XY chain of three spins with a mode that stretches one bond and shortens another

With Pauli matrices X, Y, Z, and no cut-off on the quanta, whose energy is the unit,
H = h + a†a + gV(a + a†), g = 0.5,
h = X₁X₂ + Y₁Y₂ + X₂X₃ + Y₂Y₃,
V = −X₁X₂ − Y₁Y₂ + X₂X₃ + Y₂Y₃.
Enclose the lowest energy E.

Bounds, which may include a small safety margin, are rounded outwards (lower ones down, upper ones up). Gaps come from the printed numbers.

h has the lowest level −2.828. With |A|² = A†A, dropping |a + gV|² leaves h − 0.25V² ≥ −4.000, where
V² = 4 − 2(Z₁Z₂ + X₁X₃ + Y₁Y₃ + Z₂Z₃).
The bound ignores the commutators
C = [h, V] = 4i(X₁Z₂Y₃ − Y₁Z₂X₃),
D = [V, C] = −8(X₁X₂ + Y₁Y₂ + X₂X₃ + Y₂Y₃),
C†C = 32 − 32Z₁Z₃.

Eigenstates have ⟨[H, Va]⟩ = ⟨(C − V)a − gV²⟩ = 0. Adding cg times this and its adjoint turns the square into |a + g(1 − c)V − gcC|², and leaves h − g²[(1 + c²)V² − c(1 − c)D + c²C†C]. Its lowest level, a lower bound on E for any c, is at least −3.589 at c = 0.1, −3.472 at 0.15, −3.414 at 0.2, −3.418 at 0.25 and −3.621 at 0.3 (near the best of eleven values tried, 9 ms in all). For c = 0.2 the operator is
h − 0.26V² + 0.04D − 0.01C†C = −1.36 + 0.68(X₁X₂ + Y₁Y₂ + X₂X₃ + Y₂Y₃) + 0.52(Z₁Z₂ + X₁X₃ + Y₁Y₃ + Z₂Z₃) + 0.32Z₁Z₃.

The adiabatic bound works with the coordinate q = (a + a†)/2 instead. The zero-point energy of an oscillator of frequency κ gives a†a ≥ (1 − κ²)q² − (1 − κ)/2, and what is left can be minimized at each q. The lowest level of h + qV is concave in q, so it lies above its chords, and its slope is at most 2.9 in size. At q = 0, ±0.25, …, ±1.75 it is at least −2.829, −2.916, −3.163, −3.536, −4.001, −4.528, −5.1, −5.701. With κ = 0.2 the worst piece is −1.893 − 2.108q + 0.96q² − 0.4, at q ≈ 1.098, so E ≥ −3.451. A finer and wider grid gives −3.444 at κ = 0.2, and a coherent state at q = 1 gives E ≤ −2.999.

Ritz gives −3.083 with 1 quantum, −3.172 with 2, −3.2345 with 4 and −3.244431 with 8. From below, E ≥ x if every 8×8 pivot Fₙ = h + n − x − (n + 1)g²VFₙ₊₁⁻¹V is positive, where a completed square shows Fₙ ≥ n/2 for large n. With that and Ritz at 22 quanta, E is in [−3.2444671, −3.2444670] (40 ms). Relative to the shift from h's level (≈ 0.416) the gaps are 182% (square), 41% (commutator) and 48% (adiabatic).

uncertified means | h | V² | D | C†C
lowest level at c = 0 | −2.67 | 5.33 | 21.33 | 21.33
at c = 0.2 | −2.65 | 5.40 | 21.19 | 20.78
Ritz state, with ⟨a†a⟩ ≈ 0.49 | −2.31 | 5.29 | 18.51 | 31.47

As g varies, with the lower bounds on the left:
g | square | commutator (c) | adiabatic (κ) | E | coherent state
0.125 | −2.892 | −2.858 (0.2) | −2.854 (0.95) | [−2.846, −2.845] | −2.828
0.25 | −3.090 | −2.949 (0.2) | −2.928 (0.82) | [−2.900, −2.899] | −2.828
0.375 | −3.447 | −3.120 (0.2) | −3.079 (0.55) | [−3.011, −3.010] | −2.828
0.5 | −4.000 | −3.414 (0.2) | −3.444 (0.2) | [−3.245, −3.244] | −2.999
0.75 | −5.865 | −5.138 (0.1) | −5.430 (0.05) | [−4.973, −4.972] | −4.944
1 | −8.899 | −8.394 (0.05) | −8.745 (0.05) | [−8.259, −8.258] | −8.248